Bounds on the spin states of a linear bridge between formally t₂g¹ and t₂g⁴ ions

The cluster has eight orbitals and nine electrons, with model parameters in eV:
- ion A: orbitals xz, yz and xy at ε = −1, with xz raised by 0.5; U = 8, J = 1
- ligand L: orbitals x and y at ε = 0; no interaction
- ion B: orbitals xz, yz and xy at ε = −21.5; U = 8, J = 1
Each atom has Σ εᵢnᵢ + U Σ nᵢ↑nᵢ↓, plus Kanamori's (U − 5J/2)nᵢnⱼ − 2J Sᵢ·Sⱼ + J(c†ᵢ↑c†ᵢ↓cⱼ↓cⱼ↑ + h.c.) for each pair of its orbitals. The hopping −t Σσ (c†ᵢσ cⱼσ + h.c.) has t = 0.7 for A(xz)–L(x), A(yz)–L(y), B(xz)–L(x) and B(yz)–L(y).

E(S) is this finite model's lowest energy with total spin S, measured from −52 eV, the rounded minimum without hopping. Which spin is lowest, and how much of the Hilbert space does a proof need?

Bounds are rounded outwards (lower ones down, upper ones up, after a tiny safety margin that can shift even round values). Unless stated otherwise, differences and percentages come from the printed numbers.

Write n(s) for an atom with n electrons and spin s. The atomic multiplets used below are
- A: 1(1/2) at −1; 2(1) at 3 and 3.5; 2(0) at 5 and 5.5
- L: 0 for any filling
- B: 4(1) at −51; 4(0) at −49; 5(1/2) at −47.5

Sort the states of spin S into classes by the multiplet on each atom. If a state's parts have lengths xₖ, then ⟨H⟩ ≥ Σ fₖxₖ² − 2Σ τₖₗxₖxₗ, where fₖ is class k's atomic energy and τₖₗ, for l < k, is the norm of the hopping between two classes. So this comparison matrix's lowest eigenvalue bounds E(S) from below. H also conserves the parity of the electron count in each of {A(xz), L(x), B(xz)}, {A(yz), L(y), B(yz)}, A(xy) and B(xy), so each parity sector can have its own matrix, and E(S) is at least the least of their bounds. Numerically a lowest state lies in (odd, odd, odd, even) for S = 1/2 and 3/2. There the matrix has 132 classes for S = 1/2 and 93 classes for S = 3/2, of which the table lists the main ones.

class | A L B | f | τ to earlier rows, S = 1/2 | τ to earlier rows, S = 3/2 | x² at the bound, S = 3/2 | true weight
1 | 1(1/2) 4(0) 4(1) | 0 | – | – | 0.839 | 0.861
2 | 1(1/2) 4(0) 4(0) | 2 | – | no such state | – | –
3 | 1(1/2) 3(1/2) 5(1/2) | 3.5 | 0.990 to 1, 0.990 to 2 | 0.990 to 1 | 0.065 | 0.060
4 | 2(1) 3(1/2) 4(1) | 4 | 0.857 to 1 | 0.857 to 1 | 0.041 | 0.035
5 | 2(1) 3(1/2) 4(1) | 4.5 | 0.857 to 1 | 0.857 to 1 | 0.032 | 0.028
6 | 2(0) 3(1/2) 4(1) | 6 | 0.495 to 1 | 0.495 to 1 | 0.006 | 0.005
7 | 2(1) 3(1/2) 4(0) | 6 | 0.857 to 2 | – | 0.0002 | 0.00002
8 | 2(0) 3(1/2) 4(1) | 6.5 | 0.495 to 1 | 0.495 to 1 | 0.005 | 0.005
9 | 2(1) 3(1/2) 4(0) | 6.5 | 0.857 to 2 | – | 0.0001 | 0.00002
10 | 2(1) 2(0) 5(1/2) | 7.5 | 0.700 to 3, 1.05 to 4, 0.700 to 7 | 0.700 to 3, 1.05 to 4, 0.700 to 7 | 0.003 | 0.001
11 | 2(1) 2(1) 5(1/2) | 7.5 | 0.857 to 3, 0.700 to 4, 0.926 to 7 | 0.700 to 3, 0.700 to 4, 0.926 to 7 | 0.002 | 0.0008
12 | 2(1) 2(0) 5(1/2) | 8 | 0.700 to 3, 1.05 to 5, 0.700 to 9 | 0.700 to 3, 1.05 to 5, 0.700 to 9 | 0.002 | 0.001
13 | 2(1) 2(1) 5(1/2) | 8 | 0.857 to 3, 0.700 to 5, 0.926 to 9 | 0.700 to 3, 0.700 to 5, 0.926 to 9 | 0.001 | 0.0007
14 | 2(0) 2(0) 5(1/2) | 9.5 | 0.700 to 3, 1.05 to 6 | no such state | – | –
the rest | … | … | … | … | 0.004 | 0.002

With their entries unrounded, the whole matrices' lowest eigenvalues are at least −0.7777 and −0.7103. Next, keep all states below a cut in f. Alone they give an upper bound. Keeping their coupling to the rest, whose own block is replaced by floors from its comparison matrix, gives a lower bound. For S = 3/2 the cuts keep 9, 9, 64, 209 and 276 of 1344 states. The last row is a verified diagonalization, and the others took 68 s in all.

method | E(1/2) | E(3/2)
classes by charge alone | ≥ −0.8202 | ≥ −0.7664
classes by multiplet | ≥ −1.0103 | ≥ −0.8761
classes by multiplet and parity | ≥ −0.7777 | ≥ −0.7103
cut at 1 eV | [−0.778, 0.001] | [−0.711, 0.001]
cut at 3 eV | [−0.778, 0.001] | [−0.711, 0.001]
cut at 6 eV | [−0.704, −0.549] | [−0.711, −0.549]
cut at 10 eV | [−0.6685, −0.6361] | [−0.6717, −0.6428]
cut at 16 eV | [−0.6598, −0.6508] | [−0.6648, −0.6555]
all states | [−0.65889, −0.65888] | [−0.66383, −0.66382]

For S = 3/2 the multiplet bound in the sector shown misses the last row's upper end by 0.04648 eV, or 7.0% of |E(3/2)|, which measures the gain from hopping. Making the true state's couplings between classes all negative accounts for <0.1% of the unrounded slack; that part is interference around loops of classes. Finer classes needn't help: for S = 1/2 and 3/2, splitting the charge classes by multiplet lowers the bound. The ground state is a quartet, as the same diagonalization puts the spins not shown at or above 3.221 eV, and the doublet is 4.93 to 4.95 meV higher. Given its upper bound, the rows down to the cut at 16 eV already exclude the other spin shown. Comparing the bounds by multiplet and parity with each other would wrongly favour S = 1/2.

With every hopping scaled, the bound by multiplet and parity and a Lanczos vector give these brackets.

factor | E(1/2) | E(3/2) | width/|E(3/2)|
0.25 | [−0.04439, −0.04388] | [−0.04412, −0.04391] | 0.48%
0.5 | [−0.1811, −0.1730] | [−0.1767, −0.1734] | 1.9%
1.5 | [−1.894, −1.387] | [−1.608, −1.406] | 14%
2 | [−3.500, −2.296] | [−2.863, −2.340] | 22%